Flux 0 or π in the spinless t–V model on a chain with hexagons and four sites per cell

Spinless fermions move on an infinite one-dimensional lattice with sites A, B, C and D in each cell. Each cell's bonds, with the far end's cell offset in brackets, are of four types:
  α: A–C, B–A(1)
  β: A–D
  γ: B–C
  δ: D–D(1)
Coordination numbers are 3 for A and D, and 2 for B and C.

  H = Σ_bonds [−t T_ij + V n_i n_j],

with T_ij = c†_i c_j + h.c. and n_i = c†_i c_i. Here t = 1 and V = 4. In a second model t has the opposite sign on A–D and B–A(1), in every cell. Which has the lower ground-state energy per site e, at n = 1/8, 1/4, 1/2, 5/8 and 3/4 fermions per site?

Bounds are rounded outwards (lower ones down, upper ones up). Gaps come from the printed numbers.

Only the product of signs around a ring matters. The mean diagonal element of the k-th power of the matrix −t_ij sums closed walks of k steps. For k = 2 to 8 it is 2.5, 0, 10.5, 0, 55, 0 and 320.5 in the first model, and 2.5, 0, 10.5, 0, 49, 0 and 240.5 in the second, so rings of six sites tell them apart.

Lower bounds come from Anderson's argument. In a symmetry-averaged state equivalent terms have equal means, so one cell of H − μ Σ n_i has the same mean as any cluster operator h with the same total coefficient for each type of term. That mean is at least the lowest level of h over all particle numbers. The equivalent sites are B ~ C. In the second model the symmetries may change signs of c, so within a type a hopping on a reversed bond counts with a minus sign. The coefficients are optimized on the sites B0 C0 D0 A1 C1 D1, and then on B0 D0 A1 B1 C1 D1 A2 B2 C2 D2 A3 C3 D3, in 2 s a point. Sites are named by position, so B1 is site B of cell 1. Upper bounds are from matrix-product states of bond dimension up to 56. The gap between the two is given relative to the energy that the upper bound gains over uncorrelated sites, filled at random.

For the first model at n = 1/2, with sites numbered from 1 as listed, the coefficients on six sites, at μ = 5.72, round to
  h = −1.31 T_14 − 0.69 T_45 − T_46 − T_12 − T_36 + 6.62 n_1 n_4 + 1.38 n_4 n_5 + 4 n_4 n_6 + 4 n_1 n_2 + 4 n_3 n_6 − 5.72 n_4 − 6.57 n_1 − 3.63 n_2 − 1.24 n_5 − 2.03 n_3 − 3.69 n_6.
With 0, 1, 2, … fermions the lowest levels are about 0.00, −7.79, −11.63, −12.976, −12.976, −10.15, −2.88. The proved minimum gives e ≥ [−12.9763 + 5.72 × 2]/4 ≥ −0.3841.

The table's other lower bounds, including all those on 13 sites, come from separate certificates that are not shown. Unless stated otherwise, what follows uses the better lower bound in each row.
n | model | lower bound, 6 sites | lower bound, 13 sites | upper bound | uncorrelated sites | gap
1/8 | first | −0.3344 | −0.2949 | −0.2858 | 0.0781 | 2.5%
1/8 | second | −0.3344 | −0.2785 | −0.2654 | 0.0781 | 3.8%
1/4 | first | −0.5397 | −0.4557 | −0.4375 | 0.3125 | 2.4%
1/4 | second | −0.5397 | −0.4816 | −0.4702 | 0.3125 | 1.5%
1/2 | first | −0.3841 | −0.2177 | −0.2072 | 1.2500 | 0.72%
1/2 | second | −0.3841 | −0.2132 | −0.2058 | 1.2500 | 0.51%
5/8 | first | 0.4849 | 0.6478 | 0.6806 | 1.9531 | 2.6%
5/8 | second | 0.4849 | 0.6528 | 0.6844 | 1.9531 | 2.5%
3/4 | first | 1.6747 | 1.7249 | 1.7272 | 2.8125 | 0.21%
3/4 | second | 1.6747 | 1.7198 | 1.7219 | 2.8125 | 0.19%

The second energy minus the first lies, at
  n = 1/8: between −0.2785 + 0.2858 = 0.0073 and −0.2654 + 0.2949 = 0.0295, so the first model is lower.
  n = 1/4: between −0.4816 + 0.4375 = −0.0441 and −0.4702 + 0.4557 = −0.0145, so the second model is lower.
  n = 1/2: between −0.2132 + 0.2072 = −0.006 and −0.2058 + 0.2177 = 0.0119, so these bounds do not decide. The trial energies differ by 0.0014.
  n = 5/8: between 0.6528 − 0.6806 = −0.0278 and 0.6844 − 0.6478 = 0.0366, so these bounds do not decide. The trial energies differ by 0.0038.
  n = 3/4: between 1.7198 − 1.7272 = −0.0074 and 1.7219 − 1.7249 = −0.003, so the second model is lower.
The 6-site bound has no ring in it, so it cannot tell the models apart. By continuity the two energies cross between n = 1/8 and 1/4.